Bounds on the lowest ²A₁ and ⁴B₂ levels of BHe₂⁶⁺ (equilateral triangle, R = 0.8 bohr)

Three electrons move in the continuum around fixed nuclei: B, He(1) and He(2) form an equilateral triangle of side R, where R = 0.8. In atomic units Ĥ = h₁ + h₂ + h₃ + 1/r₁₂ + 1/r₁₃ + 1/r₂₃, with h = −∇²/2 − 5/r_B − 2/r_He(1) − 2/r_He(2). Energies omit the nuclear repulsion, 4/0.8 + 2·10/0.8 = 30. The point group is C2v, with B at (0, 0, 0.31), He(1) at (0, 0.40, −0.38) and He(2) at (0, −0.40, −0.38). In each of the sectors ²A₁ (totally symmetric) and ⁴B₂ (transforming like y), the levels are E₀ ≤ E₁ ≤ …, with each multiplet counted once. Enclose E₀.

Bounds are rounded outwards (lower ones and ρ down, upper ones up). Percentage gaps come from the printed numbers.

The simplest bound unites the centres. With the hydrogen-like g_A = −∇²/2 − 9/r_A, h = (5/9)g_B + (2/9)g_He(1) + (2/9)g_He(2), so dropping the repulsion and filling each g's shells gives at least −91.125 for doublets (1s² 2s) and −60.75 for quartets (1s 2s 2p). The states of h below −1.86 are counted by the eigenvalues above 1 of its Birman–Schwinger kernel. Expanding that in 1950 Sturmians, with a bound on the rest, shows that eigenvalue number 31 is at most 0.963, so there are only 30: 13×a₁ + 7×b₂ + 7×b₁ + 3×a₂. Gaussian orbitals |i⟩ approximate those, and 2×b₂ + 4×a₁ + 2×b₁ + a₂ more allow for correlation. Bounds on their residuals prove h ≥ Σ eᵢ|i⟩⟨i| − 1.86(1 − P), where P projects on all 39. These are the main ones used below, with their radius about the centre of charge, their mean inverse distance from each kind of centre (which shows where they sit) and their e:

orbital | √⟨r²⟩ | ⟨1/r_B⟩ | ⟨1/r_He(1)⟩ | e
1a₁ | 0.441 | 4.91 | 1.32 | −17.631
2a₁ | 0.687 | 1.71 | 2.07 | −10.116
1b₂ | 0.793 | 1.41 | 1.72 | −8.306
1b₁ | 0.861 | 1.47 | 1.14 | −7.208
3a₁ | 1.2 | 1.44 | 0.84 | −6.163
2b₂ | 1.1 | 1.16 | 1.18 | −4.993
4a₁ | 1.2 | 1.07 | 1.09 | −4.801
5a₁ | 1.5 | 0.86 | 0.86 | −4.287
1a₂ | 1.4 | 0.85 | 0.85 | −4.139
3b₂ | 1.8 | 0.75 | 0.77 | −3.862

Without repulsion a configuration has its bare energy, the sum of its e. Bazley's projection restores part of the repulsion: by Cauchy–Schwarz, 1/r₁₂ is at least the operator that is (Q r₁₂ Q)⁻¹ on a set Q of orbital pairs and 0 elsewhere. One use of it is to split Ĥ into pairs, as half the sum of hᵢ + hⱼ + 2/rᵢⱼ. Each term is then above −25.295 (³A₁) as a triplet and −30.151 (¹A₁) as a singlet. That gives (3/4)(−25.295 − 30.151) ≥ −41.585 for doublets, which have on average 3/2 pairs of each kind, and (3/2)(−25.295) ≥ −37.943 for quartets, whose three pairs are all triplets. With the three projected repulsions kept together, a state with an electron outside P is only known to lie above the other two electrons' bound plus that electron's −1.86. That is a ceiling on the bounds, at −32.612 − 1.86 = −34.472 for doublets and −26.499 − 1.86 = −28.359 for quartets. With all pairs in Q, the sectors with the lowest bounds are:

sector | lowest configuration | bare | configurations | E₀ ≥
²A₁ | (1a₁)² 2a₁ | −17.631 − 17.631 − 10.116 = −45.378 | 5306 | −40.125
²B₂ | (1a₁)² 1b₂ | −17.631 − 17.631 − 8.306 = −43.568 | 4938 | −38.464
²B₁ | (1a₁)² 1b₁ | −17.631 − 17.631 − 7.208 = −42.470 | 4938 | −37.381
²A₂ | (1a₁)² 1a₂ | −17.631 − 17.631 − 4.139 = −39.401 | 4578 | −35.230
⁴B₂ | 1a₁ 2a₁ 1b₂ | −17.631 − 10.116 − 8.306 = −36.053 | 2298 | −32.555
⁴B₁ | 1a₁ 2a₁ 1b₁ | −17.631 − 10.116 − 7.208 = −34.955 | 2298 | −31.491
⁴A₁ | 1a₁ 2a₁ 3a₁ | −17.631 − 10.116 − 6.163 = −33.910 | 2330 | −30.815
⁴A₂ | 1a₁ 1b₂ 1b₁ | −17.631 − 8.306 − 7.208 = −33.145 | 2213 | −29.739

The next bare energies in ²A₁ are (1a₁)² 3a₁ at −41.425, (1a₁)² 4a₁ at −40.063 and (1a₁)² 5a₁ at −39.549. The next bare energies in ⁴B₂ are 1a₁ 2a₁ 2b₂ at −32.740, 1a₁ 1b₂ 3a₁ at −32.100 and 1a₁ 2a₁ 3b₂ at −31.609. With Q limited to pairs of the lowest orbitals (29 s in all), the ceiling and the first two levels' bounds are:

orbitals | ²A₁ ceiling | E₀ ≥ | E₁ ≥ | ⁴B₂ ceiling | E₀ ≥ | E₁ ≥
2 | −34.817 | −40.714 | −39.121 | −28.479 | −34.926 | −32.102
3 | −34.812 | −40.705 | −39.116 | −28.479 | −32.860 | −31.613
4 | −34.807 | −40.699 | −39.111 | −28.479 | −32.860 | −31.613
6 | −34.759 | −40.631 | −37.701 | −28.464 | −32.820 | −30.467
9 | −34.739 | −40.545 | −37.082 | −28.432 | −32.770 | −30.435
13 | −34.734 | −40.537 | −37.071 | −28.431 | −32.731 | −29.860
30 | −34.707 | −40.485 | −36.987 | −28.417 | −32.695 | −29.805
34 | −34.672 | −40.406 | −36.947 | −28.398 | −32.651 | −29.756
39 | −34.472 | −40.125 | −36.667 | −28.359 | −32.555 | −29.709

For a normalized ψ of K symmetrized correlated Gaussians, λ = ⟨Ĥ⟩ is an upper bound and r = (Ĥ − λ)ψ is the residual. If λ < ρ ≤ E₁, then (Ĥ − E₀)(Ĥ − ρ) ≥ 0, which gives Temple's E₀ ≥ λ − ‖r‖²/(ρ − λ). Even with half its kinetic energy, h is certified to stay above −32. So with T the electrons' kinetic energy and any s > 0, Ĥ + c ≥ (T + s)/2 for c = 96 + s/2. Dividing the product by Ĥ + c discounts the residual's short wavelengths, and gives the weighted bound E₀ ≥ λ − μ(ρ + c)/(ρ − λ) for a certified μ ≥ 2⟨r|(T + s)⁻¹|r⟩. Both norms are rounded up far enough to cover the rounding of λ.

²A₁ has ρ = −36.67, s = 20 and c = 106:

K | λ | ‖r‖² | μ | Temple's bound | weighted bound | seconds
4 | −39.344 | 221 | 0.567 | −122.0 | −54.045 | 0.3
8 | −39.584 | 134 | 0.295 | −85.6 | −46.603 | 0.6
16 | −39.722 | 102 | 0.121 | −73.2 | −42.471 | 1.6
32 | −39.770 | 52.2 | 0.0360 | −56.7 | −40.576 | 4.6
64 | −39.784 | 31.9 | 0.00860 | −50.1 | −39.976 | 18
128 | −39.7875 | 17.1 | 0.00187 | −45.28 | −39.8291 | 70
256 | −39.78820 | 6.83 | 0.000428 | −41.98 | −39.79772 | 260

In the last row ρ − λ = 3.11820, so the weighted bound subtracts 0.000428·69.33/3.11820 ≤ 0.00952.

⁴B₂ has ρ = −29.709, s = 20 and c = 106:

K | λ | ‖r‖² | μ | Temple's bound | weighted bound | seconds
4 | −31.935 | 155 | 0.607 | −101.6 | −52.739 | 0.3
8 | −32.279 | 122 | 0.313 | −79.8 | −41.571 | 0.9
16 | −32.414 | 70.5 | 0.116 | −58.5 | −35.686 | 2.0
32 | −32.467 | 39.6 | 0.0353 | −46.9 | −33.444 | 6.1
64 | −32.482 | 28.1 | 0.00947 | −42.7 | −32.743 | 20
128 | −32.4860 | 12.4 | 0.00261 | −36.96 | −32.5578 | 70
256 | −32.4869 | 7.79 | 0.000610 | −35.30 | −32.5037 | 290

In the last row ρ − λ = 2.7779, so the weighted bound subtracts 0.000610·76.291/2.7779 ≤ 0.0168.

Here are the lower bounds together. In brackets is each one's gap to the best upper bound, relative to the ionization energy (the ion's ground energy, from a separate trial function, less this level's upper bound: −32.352 + 39.788 = 7.436 for ²A₁) and the mean electron repulsion (3.423 for ⁴B₂).

method | ²A₁ | ⁴B₂
united centres | −91.125 (690%) | −60.75 (826%)
bare | −45.378 (75%) | −36.053 (104%)
pairs | −41.585 (24%) | −37.943 (159%)
Bazley, 39 orbitals | −40.125 (4.5%) | −32.555 (2.0%)
Temple | −41.98 (29%) | −35.30 (82%)
weighted | −39.79772 (0.13%) | −32.5037 (0.49%)
E₀ ∈ | [−39.79772, −39.78820] | [−32.5037, −32.4869]

⁴B₂ − ²A₁ is in [7.28450, 7.31082], and the first row whose bound on ⁴B₂ proves that order is "bare". Adding 30 for the centres puts ²A₁ above −9.798, at least 14.174 above separated ground-state B³⁺ + He⁺ + He²⁺ (at most −(5 − 5/16)² − 2 ≤ −23.972, by a screened 1s² trial function). Adding 30 for the centres puts ⁴B₂ above −2.504, at least 13.996 above separated ground-state B⁴⁺ + He⁺ + He⁺ (−25/2 − 2 − 2 = −16.5). The lowest doublet is ²A₁, as the same methods give ²B₂ ≥ −38.464, ²B₁ ≥ −37.381 and ²A₂ ≥ −35.230. The lowest quartet is ⁴B₂, as the same methods give ⁴B₁ ≥ −31.491, ⁴A₁ ≥ −30.815 and ⁴A₂ ≥ −29.739. The last trial functions have these means, which are not bounds (Σ runs over the electrons or their pairs, and equivalent centres are averaged):

state | kinetic energy | r₁₂ | Σ1/rᵢⱼ | Σ1/r_B | Σ1/r_He(1)
²A₁ | 27.159 | 0.794 | 5.290 | 10.725 | 4.653
⁴B₂ | 22.795 | 1.01 | 3.423 | 7.755 | 4.982